Anticommuting sets for six Majorana fermions with seven couplings

The γᵢ are Hermitian, with γᵢγⱼ + γⱼγᵢ = 2δᵢⱼ, and act on 8 states, of both fermion parities. A string is a Hermitian product such as iγ₁γ₂, and squares to 1. Enclose the lowest eigenvalue E₀ of
  (a) H = −iγ₁γ₂ − iγ₁γ₅ + iγ₁γ₆ − iγ₄γ₆ − γ₁γ₂γ₅γ₆ + γ₁γ₃γ₄γ₅ + γ₂γ₃γ₄γ₆
  (b) H = 3iγ₁γ₂ + 3iγ₁γ₅ + 2iγ₁γ₆ + 3iγ₄γ₆ − γ₁γ₂γ₅γ₆ + 2γ₁γ₃γ₄γ₅ + 3γ₂γ₃γ₄γ₆

Bounds are rounded outwards (lower ones down, upper ones up). Percentages come from the rounded numbers as printed.

(a) Giving each term its own lowest eigenvalue, E₀ ≥ −7. These terms anticommute:
  iγ₁γ₂ with iγ₁γ₅, iγ₁γ₆, γ₁γ₃γ₄γ₅, γ₂γ₃γ₄γ₆
  iγ₁γ₅ with iγ₁γ₆
  iγ₁γ₆ with iγ₄γ₆, γ₁γ₃γ₄γ₅, γ₂γ₃γ₄γ₆
  iγ₄γ₆ with γ₁γ₂γ₅γ₆, γ₁γ₃γ₄γ₅
A sum Σ aP of mutually anticommuting strings squares to Σ a², so it is at least −√(Σ a²). Splitting the terms into such groups,
  −iγ₁γ₂ − iγ₁γ₅ ≥ −√(1 + 1) = −√2
  γ₁γ₃γ₄γ₅ + iγ₁γ₆ − iγ₄γ₆ ≥ −√(1 + 1 + 1) = −√3
  γ₂γ₃γ₄γ₆ − γ₁γ₂γ₅γ₆ ≥ −2 (term by term)
and E₀ ≥ −2 − √2 − √3 ≥ −5.1463.

Putting a = ⟨P⟩ gives Σ⟨P⟩² ≤ 1 on any such set. These inequalities can be added with weights, even where the sets overlap. The weighted sets
  1 × {iγ₁γ₂, iγ₁γ₅, iγ₁γ₆}
  1 × {iγ₁γ₆, iγ₄γ₆, γ₁γ₃γ₄γ₅}
  1 × {iγ₁γ₂, iγ₁γ₆, γ₂γ₃γ₄γ₆}
  1 × {iγ₄γ₆, γ₁γ₂γ₅γ₆}
add up to 2⟨iγ₁γ₂⟩² + ⟨iγ₁γ₅⟩² + 3⟨iγ₁γ₆⟩² + 2⟨iγ₄γ₆⟩² + ⟨γ₁γ₂γ₅γ₆⟩² + ⟨γ₁γ₃γ₄γ₅⟩² + ⟨γ₂γ₃γ₄γ₆⟩² ≤ 4. By Cauchy–Schwarz, with each squared coupling divided by its coefficient in that sum,
  ⟨H⟩² ≤ 4·(1/2 + 1 + 1/3 + 1/2 + 1 + 1 + 1) = 64/3,
so E₀ ≥ −8√3/3 ≥ −4.6189.

For an upper bound, start from the state with iγ₃γ₄ = iγ₁γ₅ = iγ₂γ₆ = 1. With c = cos θ and s = sin θ, U = exp(iθG/2) has U†PU = cP + i·sPG if P anticommutes with G. Apply U in turn for
  G = γ₁γ₃γ₅γ₆, c₁ = 15/17, s₁ = −8/17
  G = iγ₂γ₅, c₂ = 24/25, s₂ = −7/25
  G = iγ₅γ₆, c₃ = 24/25, s₃ = −7/25
Only products of the fixed strings have nonzero means in the starting state, so ⟨iγ₁γ₂⟩ = −s₂ = 7/25, ⟨iγ₁γ₅⟩ = c₂c₃ = 576/625, ⟨iγ₁γ₆⟩ = c₂s₃ = −168/625, ⟨iγ₄γ₆⟩ = −s₁c₃ = 192/425, ⟨γ₁γ₂γ₅γ₆⟩ = c₁ = 15/17, ⟨γ₁γ₃γ₄γ₅⟩ = −c₁c₂c₃ = −1728/2125, ⟨γ₂γ₃γ₄γ₆⟩ = −c₂c₃ = −576/625. This gives ⟨H⟩ = −7/25 − 576/625 − 168/625 − 192/425 − 15/17 − 1728/2125 − 576/625 = −9646/2125 ≤ −4.5392.

Hence −4.6189 ≤ E₀ ≤ −4.5392, a gap of 1.8% of the trial energy's depth below the spectrum's mean (at 0). Numerically (uncertified) E₀ ≈ −4.5492, so the lower bound has 87% of the slack. In the numerical ground state the sets have Σ⟨P⟩² ≈ 1.00, 0.93, 1.00, 0.99. Equality in the bound would need, among other things, ⟨iγ₁γ₂⟩ ≈ 0.43 and ⟨γ₁γ₃γ₄γ₅⟩ ≈ −0.87, where that state has 0.32 and −0.81.

(b) Term by term, E₀ ≥ −17. Grouping the terms,
  3iγ₁γ₂ + 3iγ₁γ₅ + 2iγ₁γ₆ ≥ −√(9 + 9 + 4) = −√22
  2γ₁γ₃γ₄γ₅ + 3iγ₄γ₆ ≥ −√(4 + 9) = −√13
  3γ₂γ₃γ₄γ₆ − γ₁γ₂γ₅γ₆ ≥ −4 (term by term)
and E₀ ≥ −4 − √13 − √22 ≥ −12.2960.

The weighted sets
  5 × {iγ₁γ₂, iγ₁γ₅, iγ₁γ₆}
  4 × {iγ₁γ₆, iγ₄γ₆, γ₁γ₃γ₄γ₅}
  5 × {iγ₁γ₂, iγ₁γ₆, γ₂γ₃γ₄γ₆}
  2 × {iγ₄γ₆, γ₁γ₂γ₅γ₆}
add up to 10⟨iγ₁γ₂⟩² + 5⟨iγ₁γ₅⟩² + 14⟨iγ₁γ₆⟩² + 6⟨iγ₄γ₆⟩² + 2⟨γ₁γ₂γ₅γ₆⟩² + 4⟨γ₁γ₃γ₄γ₅⟩² + 5⟨γ₂γ₃γ₄γ₆⟩² ≤ 16. By Cauchy–Schwarz,
  ⟨H⟩² ≤ 16·(9/10 + 9/5 + 4/14 + 9/6 + 1/2 + 4/4 + 9/5) = 872/7,
so E₀ ≥ −11.1612.

For an upper bound, start from the state with iγ₂γ₃ = iγ₁γ₅ = iγ₄γ₆ = −1. Apply U in turn for
  G = γ₁γ₃γ₅γ₆, c₁ = 21/29, s₁ = −20/29
  G = iγ₂γ₅, c₂ = 12/13, s₂ = −5/13
  G = iγ₅γ₆, c₃ = 40/41, s₃ = 9/41
Then ⟨iγ₁γ₂⟩ = s₂ = −5/13, ⟨iγ₁γ₅⟩ = ⟨γ₂γ₃γ₄γ₆⟩ = −c₂c₃ = −480/533, ⟨iγ₁γ₆⟩ = −c₂s₃ = −108/533, ⟨iγ₄γ₆⟩ = −c₁c₃ = −840/1189, ⟨γ₁γ₂γ₅γ₆⟩ = −s₁ = 20/29, ⟨γ₁γ₃γ₄γ₅⟩ = s₁c₂c₃ = −9600/15457. This gives ⟨H⟩ = 3·(−5/13) + 3·(−480/533) + 2·(−108/533) + 3·(−840/1189) − 20/29 + 2·(−9600/15457) + 3·(−480/533) ≤ −11.0137.

Hence −11.1612 ≤ E₀ ≤ −11.0137, a gap of 1.3% of the trial energy's depth below the spectrum's mean (at 0). Numerically E₀ ≈ −11.0403, so the lower bound has 82% of the slack. In the ground state the sets have Σ⟨P⟩² ≈ 1.00, 0.95, 1.00, 0.98. Equality in the bound would need, among other things, ⟨γ₁γ₃γ₄γ₅⟩ ≈ −0.72, ⟨iγ₁γ₂⟩ ≈ −0.43 and ⟨γ₁γ₂γ₅γ₆⟩ ≈ 0.72, where that state has −0.64, −0.38 and 0.69.